Certified bond orders and spin densities of a C₁₂H₁₂ non-Kekulé diradical with one square in the Hubbard model

The molecule is C₁₂H₁₂, with the SMILES [CH2]C=C1C(=C)C(C=CC=C)=C1[CH2]. Its 12 carbons, numbered in that order, have one π orbital each, and the 12 bonds are 1–2–3–4–5, 6–7–8–9–10, 11–12, 3–11, 4–6 and 6–11. The Hamiltonian is H = −t Σ hᵢⱼ + U Σ nᵢ↑nᵢ↓, where hᵢⱼ = Σσ (c†ᵢσ cⱼσ + h.c.) hops along a bond. Here t = 1 and U = 2, so energies are in units of t.

Consider the lowest state of this finite lattice model with 12 π electrons and total spin S = Sᶻ = 1, or the equal mixture if there are several. We bound its expectation values of 12 local operators X, such as h₉,₁₀, Sᶻ₅, n₅↑n₅↓ and S₉·S₁₀. A bond's order is ⟨hᵢⱼ⟩/2.

Bounds are rounded outwards (lower ones down, upper ones up). Ratios and percentages come from the printed numbers.

The Hückel levels are ±2.455, ±1.676, ±1.249, ±1, ±0.779 and 0 (twice), so 12 free electrons leave an open shell, with two in the two orbitals at 0. A Lanczos vector of spin 1 over 627,264 determinants shows that the lowest triplet has ⟨H⟩ ≤ −9.5603, against −8.8632 for the best determinant found, a correlation energy of 0.6971. So that triplet's ⟨X⟩ lies between the least and greatest values over all moments that obey its ceiling on ⟨H⟩, make ⟨A†B⟩ a positive semidefinite matrix, and have ⟨A†Z⟩ = 0 for Z = Σnᵢ − 12 and the total Sᶻ − 1 and S⁺. They are also invariant under particle–hole conjugation and the symmetry (4↔11, 5↔12). A and B run over 1, cᵢσ, nᵢ, nᵢ↑nᵢ↓, cᵢ↑cᵢ↓ and the spins Sᵢ and the families below, together with adjoints, spin-rotated images and i ↔ j.

level | added | moments | ⟨H⟩ ≥ | room under the ceiling | room/correlation energy | seconds for all X
1 | nᵢ↓cᵢ↑ on the 12 atoms | 544 | −10.0014 | 0.4411 | 63% | 8.5
2 | Sᶻᵢcⱼ↑ + S⁻ᵢcⱼ↓ on the 12 bonds | 1032 | −9.7389 | 0.1786 | 26% | 31
3 | Sᶻᵢcₖ↑ + S⁻ᵢcₖ↓ on the 14 pairs i, k two bonds apart | 1921 | −9.6805 | 0.1202 | 17% | 140
4 | stationarity conditions, ⟨[H, A†B]⟩ = 0, true of any eigenstate, for A and B of the form cᵢ↑ or nᵢ↓cᵢ↑ | 2054 | −9.6792 | 0.1189 | 17% | 260

Each end of each interval on ⟨X⟩ has its own verified certificate.

X | free electrons | level 1 | level 2 | level 3 | level 4 | symmetry-averaged trial state
h₁₂ | 1.601 | [0.30, 1.97] | [0.74, 1.87] | [0.891, 1.814] | [1.060, 1.711] | 1.474
h₂₃ | 1.101 | [0.12, 1.76] | [0.44, 1.58] | [0.542, 1.493] | [0.719, 1.321] | 1.026
h₃₄ | 0.832 | [0.24, 1.22] | [0.45, 1.11] | [0.514, 1.057] | [0.628, 0.950] | 0.795
h₄₆ | 0.783 | [0.24, 1.21] | [0.43, 1.08] | [0.492, 1.026] | [0.605, 0.914] | 0.758
h₉,₁₀ | 1.633 | [0.30, 1.96] | [0.77, 1.87] | [0.930, 1.821] | [1.077, 1.735] | 1.510
h₉,₁₀ − h₄₆ | 0.850 | [−0.56, 1.46] | [−0.06, 1.23] | [0.125, 1.150] | [0.301, 0.990] | 0.752
Sᶻ₅ | 0.156 | [−0.19, 0.44] | [−0.04, 0.37] | [0.009, 0.346] | [0.052, 0.298] | 0.210
Sᶻ₇ | 0.000 | [−0.29, 0.39] | [−0.26, 0.25] | [−0.245, 0.175] | [−0.179, 0.107] | −0.072
n₄↑n₄↓ | 0.250 | [0.07, 0.30] | [0.119, 0.239] | [0.130, 0.228] | [0.136, 0.226] | 0.182
n₅↑n₅↓ | 0.226 | [0.01, 0.25] | [0.058, 0.198] | [0.070, 0.186] | [0.083, 0.172] | 0.129
S₄·S₆ | −0.057 | [−0.64, 0.64] | [−0.30, 0.05] | [−0.227, 0.012] | [−0.218, 0.003] | −0.096
S₉·S₁₀ | −0.250 | [−0.70, 0.70] | [−0.58, −0.08] | [−0.541, −0.154] | [−0.478, −0.180] | −0.389

Level 2 proves that the interaction lowers ⟨n₅↑n₅↓⟩. Level 3 proves that bond 9–10 has a higher order than 4–6. No level proves that the interaction lowers ⟨S₉·S₁₀⟩ or that the spin density on atom 7 is negative, as in the trial state. Subtracting level 4's intervals of h₉,₁₀ and h₄₆ would give [0.163, 1.130], 1.40 times as wide as bounding the difference itself. Stationarity narrows the intervals by 8% for S₄·S₆ up to 42% for h₄₆.

A worse trial state raises the ceiling. At level 3 the interval for h₄₆ then grows like this:

ceiling raised by | room | interval | width/√room
0 | 0.1202 | [0.492, 1.026] | 1.5
0.1 | 0.2202 | [0.387, 1.102] | 1.5
0.4 | 0.5202 | [0.165, 1.237] | 1.5
2 | 2.1202 | [−0.503, 1.415] | 1.3

From the first row to the third, the width goes as the room to the power 0.48, near the ½ expected if the least energy at fixed ⟨X⟩ is quadratic in ⟨X⟩.